Building the Kantorovich potential of four electrons on 9 sites of a square lattice

A finite lattice model has four electrons, at most one per site. The sites are A (1,0), B (2,0), C (3,0), D (1,1), E (2,1), F (3,1), G (0,2), H (1,2), J (2,2):

    A B C
    D E F
  G H J

The Coulomb pair energy 100/r is rounded to w = 100, 71, 50, 45, 35, 32, 28 at squared distances r² = 1, 2, 4, 5, 8, 10, 13. The mean occupations are ρ = A 0.25, B 0.3, C 0.25, D 0.4, E 0.6, F 0.4, G 0.3, H 0.55, J 0.95. A plan is a mixture of configurations (lists of occupied sites) with these means, and V is the least mean repulsion of any plan. No quantum state with these occupations has less.

The pair energies are
    B   C   D   E   F  G   H   J
A 100  50 100  71  45 45  50  45
B     100  71 100  71 35  45  50
C          45  71 100 28  35  45
D             100  50 71 100  71
E                 100 45  71 100
F                     32  45  71
G                        100  50
H                            100

Given any potential u on the sites, call a configuration's repulsion minus its sum of u its net energy. If c is the lowest of the 126 net energies, averaging gives V ≥ c + Σ u_i ρ_i. Start from the Hartree potential Σ_{j≠i} w_ij ρ_j, rounded: u = A 227, B 250, C 214, D 281, E 293, F 239, G 199, H 260, J 224. The lowest is BDFH, with c = 382 − 250 − 281 − 239 − 260 = −648, so V ≥ −648 + 984.55 = 336.55.

If every lowest configuration has at most k electrons in a set S, but ρ(S) > k, raising u on S by δ gains δ(ρ(S) − k), until a fuller configuration ties. Each step scans many sets for an S with a large gain. It lists the configurations that are lowest, then one that ties with them soonest and its present net energy. A site written twice counts double, and is raised by 2δ.
1. S = J has ρ = 0.95 but gets none from BDFH. BDFJ has 1 there, at 384 − 250 − 281 − 239 − 224 = −610, so δ = 38. Now u = (227, 250, 214, 281, 293, 239, 199, 260, 262), c = −648, V ≥ 372.65.
2. S = DEHJ has ρ = 2.5 but gets 2 from BDFH, BDFJ. CDEH has 3 there, at 422 − 214 − 281 − 293 − 260 = −626, so δ = 22. Now u = (227, 250, 214, 303, 315, 239, 199, 282, 284), c = −692, V ≥ 383.65.
3. S = EFGHJ has ρ = 2.8 but gets 2 from BDFH, BDFJ, CDEH. AEFH has 3 there, at 382 − 227 − 315 − 239 − 282 = −681, so δ = 11. Now u = (227, 250, 214, 303, 326, 250, 210, 293, 295), c = −714, V ≥ 392.45.
4. S = EJ has ρ = 1.55 but gets at most 1 from AEFH, BDFH, BDFJ, CDEH. CDEJ has 2 there, at 432 − 214 − 303 − 326 − 295 = −706, so δ = 8. Now u = (227, 250, 214, 303, 334, 250, 210, 293, 303), c = −722, V ≥ 396.85.
5. S = ABGHJ has ρ = 2.35 but gets at most 2 from AEFH, BDFJ, CDEH, CDEJ, CEGJ, CEHJ. AEHJ has 3 there, at 437 − 227 − 334 − 293 − 303 = −720, so δ = 2. Now u = (229, 252, 214, 303, 334, 250, 212, 295, 305), c = −726, V ≥ 397.55.
6. S = BGH has ρ = 1.15 but gets 1 from AEFH, AEHJ, BDFJ, CEGJ, CEHJ. BDGJ has 2 there, at 348 − 252 − 303 − 212 − 305 = −724, so δ = 2. Now u = (229, 254, 214, 303, 334, 250, 214, 297, 305), c = −728, V ≥ 397.85.
7. S = FGHJ has ρ = 2.2 but gets 2 from AEFH, AEHJ, BDFJ, BDGJ, CEGJ, CEHJ. DFGJ has 3 there, at 345 − 303 − 250 − 214 − 305 = −727, so δ = 1. Now u = (229, 254, 214, 303, 334, 251, 215, 298, 306), c = −730, V ≥ 398.05.
8. S = BEFGHJ has ρ = 3.1 but gets 3 from AEFH, AEHJ, BDFJ, BDGJ, CEGJ, CEHJ, DFGJ. BEGJ has 4 there, at 380 − 254 − 334 − 215 − 306 = −729, so δ = 1. Now u = (229, 255, 214, 303, 335, 252, 216, 299, 307), c = −733, V ≥ 398.15.
9. S = BDDEEFGHHJ has ρ = 5.05 but gets at most 5 from AEFH, AEHJ, BDFJ, BDGJ, BEGJ, CEGJ, CEHJ, DFGJ. BEHJ has 6 there, at 466 − 255 − 335 − 299 − 307 = −730, so δ = 3. Now u = (229, 258, 214, 309, 341, 255, 219, 305, 310), c = −748, V ≥ 398.3.

The lowest configurations can now be mixed into ρ, and such a plan attains the bound:
probability | configuration | repulsion | sum of u
0.25 | CEHJ | 71 + 35 + 45 + 71 + 100 + 100 = 422 | 1170
0.2 | AEHJ | 71 + 50 + 45 + 71 + 100 + 100 = 437 | 1185
0.2 | DFGJ | 50 + 71 + 71 + 32 + 71 + 50 = 345 | 1093
0.15 | BDFJ | 71 + 71 + 50 + 50 + 71 + 71 = 384 | 1132
0.05 | AEFH | 71 + 45 + 50 + 100 + 71 + 45 = 382 | 1130
0.05 | BDGJ | 71 + 35 + 50 + 71 + 71 + 50 = 348 | 1096
0.05 | BEGJ | 100 + 35 + 50 + 45 + 100 + 50 = 380 | 1128
0.05 | BEHJ | 100 + 45 + 50 + 71 + 100 + 100 = 466 | 1214
Hence V = 0.25·422 + 0.2·437 + 0.2·345 + 0.15·384 + 0.05·382 + 0.05·348 + 0.05·380 + 0.05·466 = 398.3, which is 94.28 below the mean field, Σ_{i<j} w_ij ρ_i ρ_j ≈ 492.58. Relative to that 94.28, the gap was 65% initially, 16% after step 2, 0.80% after step 5, 0.27% after step 7 and 0.16% after step 8.

Other starting points would have given:
trial potential | u, rounded | lowest | V ≥ | gap
zero | 0, 0, 0, 0, 0, 0, 0, 0, 0 | ACGJ | 263 | 144%
the Fermi–Amaldi potential, 3/4 of Σ_{j≠i} w_ij ρ_j | 170, 187, 160, 211, 220, 180, 150, 195, 168 | BDFG | 340.85 | 61%
the potential of ρ less the one unit of charge nearest the site (its own first) | 153, 180, 140, 221, 253, 179, 134, 215, 219 | AEFH | 387.55 | 11%